Weighted clusters for the spin-1/2 XY model in a field on the rhombus-decorated face-centred cubic lattice, Δ = 0, h = 0.4

Spins 1/2 sit on the infinite face-centred cubic lattice with every bond replaced by two paths of two bonds. Its 3D cell has 13 sites (A, B1 to B12), and B1(0,−1,−1) is B1 shifted by (0,−1,−1) cells. Each cell's 24 bonds are equivalent, with J = 1: A–B1, A–B1(0,−1,−1), A–B2, A–B2(0,1,1), A–B3, A–B3(−1,0,−1), A–B4, A–B4(1,−1,0), A–B5, A–B5(0,0,1), A–B6, A–B6(−1,1,0), A–B7, A–B7(1,0,0), A–B8, A–B8(0,1,0), A–B9, A–B9(0,1,0), A–B10, A–B10(0,0,−1), A–B11, A–B11(1,0,1), A–B12, A–B12(−1,0,0).
H = Σ J (SˣᵢSˣⱼ + SʸᵢSʸⱼ + Δ SᶻᵢSᶻⱼ) − h Σ Sᶻᵢ counts each bond once, with Δ = 0, h = 0.4 and ħ = 1. Bound the ground-state energy per site, e.

Bounds are rounded outwards (lower ones down, upper ones up), and the levels in the term-by-term sum down. Gaps and percentages come from the printed numbers.

Let t be the mean of ⟨SˣSˣ + SʸSʸ⟩ over the bonds, z that of ⟨SᶻSᶻ⟩ over the bonds and m(A), m(B) those of ⟨Sᶻ⟩ over each letter's sites. Then e = (24/13)t − (2/65)m(A) − (24/65)m(B). Let each bond take the field (1/60)|J| from an A site and 0.2 |J| from a B site. One bond splits by its total Sᶻ, with levels −61/120, 61/120, −13/120, 13/120. Term by term, e ≥ −(24/13) × 0.5084 > −0.9386.

Any state bounds e from above. These repeat a unit along the given cell vectors, perhaps with commuting or disjoint gates on top, so that interval arithmetic can evaluate them on the infinite lattice.
optimized unit | repeated by | e ≤
13 unentangled spins | (1,0,0) (0,1,0) (0,0,1) | −0.4973
13 spins with 24 commuting gates exp(−iθSᶻSᶻ), one a bond, in local axes | (1,0,0) (0,1,0) (0,0,1) | −0.5074
one 13-site cluster | (1,0,0) (0,1,0) (0,0,1) | −0.5026
one 13-site cluster joined by one 4-site gate | (1,0,0) (0,1,0) (0,0,1) | −0.5040

For Anderson's cluster bound, spread one cell's total couplings, 24 for t, 0 for z, −0.4 for m(A) and −4.8 for m(B), over the matching terms in a cluster, to make an operator W. Averaged over its symmetry copies, ⟨W⟩ = 13e in the ground state, so e ≥ λ/13 for its lowest eigenvalue λ. The weights can be tuned, and other terms added with weights that cancel over equivalent places, since neither changes that average. These are six of 50 clusters tried with tuned weights, each the best trade-off of bound and simplicity in its size range, except V, picked as a weaker contrast:
I, A with four of its 24 neighbours: A, B3, B5(0,0,1), B8(0,1,0), B6(−1,1,0)
II, A with six of its 24 neighbours: A, B7, B7(1,0,0), B3, B5(0,0,1), B8(0,1,0), B6(−1,1,0)
III, A with seven of its 24 neighbours: A, B1(0,−1,−1), B7, B7(1,0,0), B3, B5(0,0,1), B8(0,1,0), B6(−1,1,0)
IV, a bond with ten of its 24 neighbours: A, B1, A(0,1,1), B2(0,1,1), B1(0,−1,−1), B2, B7, B7(1,0,0), B4, B10, B9(0,1,0), B11(1,0,1)
V, an octagon with four of its 84 neighbours: A, B1, A(0,1,1), B7(0,1,1), A(−1,1,1), B1(−1,0,0), A(−1,0,0), B7, B12(−1,0,0), B2(0,1,1), B2(−1,1,1), B12(−1,1,1)
VI, a bond with twelve of its 24 neighbours: A, B1, A(0,1,1), B2(0,1,1), B1(0,−1,−1), B2, B7, B7(1,0,0), B4, B10, B9(0,1,0), B11(1,0,1), B12, B12(−1,0,0)

The table has certified lower bounds on e, with the number of free weights in brackets. The gap is from a row's best bound to the best trial state's energy, relative to that energy's magnitude, 0.5074.
cluster | sites | bonds | equal weights | tuned weights | added pair terms | added three-site terms | gap | seconds
I | 5 | 4 | −0.6123 | none free | none free | none free | 21% | <0.1
II | 7 | 6 | −0.5791 | −0.5791 (3) | none free | −0.5791 (5) | 14% | 0.6
III | 8 | 7 | −0.5636 | −0.5636 (6) | −0.5636 (10) | −0.5636 (27) | 11% | 1
IV | 12 | 12 | −0.5617 | −0.5442 (20) | −0.5442 (44) | −0.5442 (185) | 7.3% | 12
V | 12 | 16 | −0.5806 | none free | none free | none free | 14% | 0.8
VI | 14 | 14 | −0.5507 | −0.5356 (23) | −0.5356 (67) | not run | 5.6% | 20
On VI, tuned weights close 35% of the gap from −0.5507 and added pair terms none. The 8 sites of III beat the 12 of V by 0.017.

Number the sites of III from 1 to 8. Equal weights put 24/7 for t on 1–2, 1–3, 1–4, 1–5, 1–6, 1–7, 1–8; 0 for z on 1–2, 1–3, 1–4, 1–5, 1–6, 1–7, 1–8; −0.4 for m(A) on 1; −24/35 for m(B) on 2, 3, 4, 5, 6, 7, 8. For total Sᶻ = −1, 0, 1, 2, 3, W's lowest levels are −5.9552, −6.8586, −7.3267, −7.3116, −6.5950, and no other sector goes below the least of them. Interval Cholesky factorization proves W ≥ −7.3267, so e ≥ −0.5636.

The best lower bound is the table's entry for VI with tuned weights, whose certificate isn't printed. So −0.5356 ≤ e ≤ −0.5074, which is 0.0101 to 0.0383 below the unentangled state's −0.4973.
uncertified mean | optimum of cluster VI | best trial state | difference × coefficient in e
t | −0.2554 | −0.2370 | 0.0340
z | −0.0213 | −0.0085 | 0.0000
m(A) | −0.0025 | 0.0086 | −0.0003
m(B) | 0.1736 | 0.1886 | −0.0055
The last column adds up to 0.0282, which is cluster VI's gap.

Retuning cluster IV, without added terms, at other values of h gives these bounds, beside its uncertified means:
h | e ≥ | t | z | m(A) | m(B)
0 | −0.5056 | −0.27 | −0.03 | 0.00 | 0.00
0.2 | −0.5155 | −0.27 | −0.03 | −0.002 | 0.10
0.6 | −0.5881 | −0.23 | −0.03 | −0.003 | 0.30
0.8 | −0.6439 | −0.22 | −0.03 | −0.01 | 0.32
1.2 | −0.7852 | −0.18 | −0.03 | −0.02 | 0.40
Used as a trial state at another h, the original ground state has energy e + (−(1/13)m(A) − (12/13)m(B))(h − 0.4), which can't be below that row's bound. Since e ≤ −0.5074, h = 0.8 gives (1/13)m(A) + (12/13)m(B) ≤ (−0.6439 + 0.5074)/(−0.4) ≤ 0.342 and h = 0 gives (1/13)m(A) + (12/13)m(B) ≥ (−0.5056 + 0.5074)/0.4 ≥ 0.004.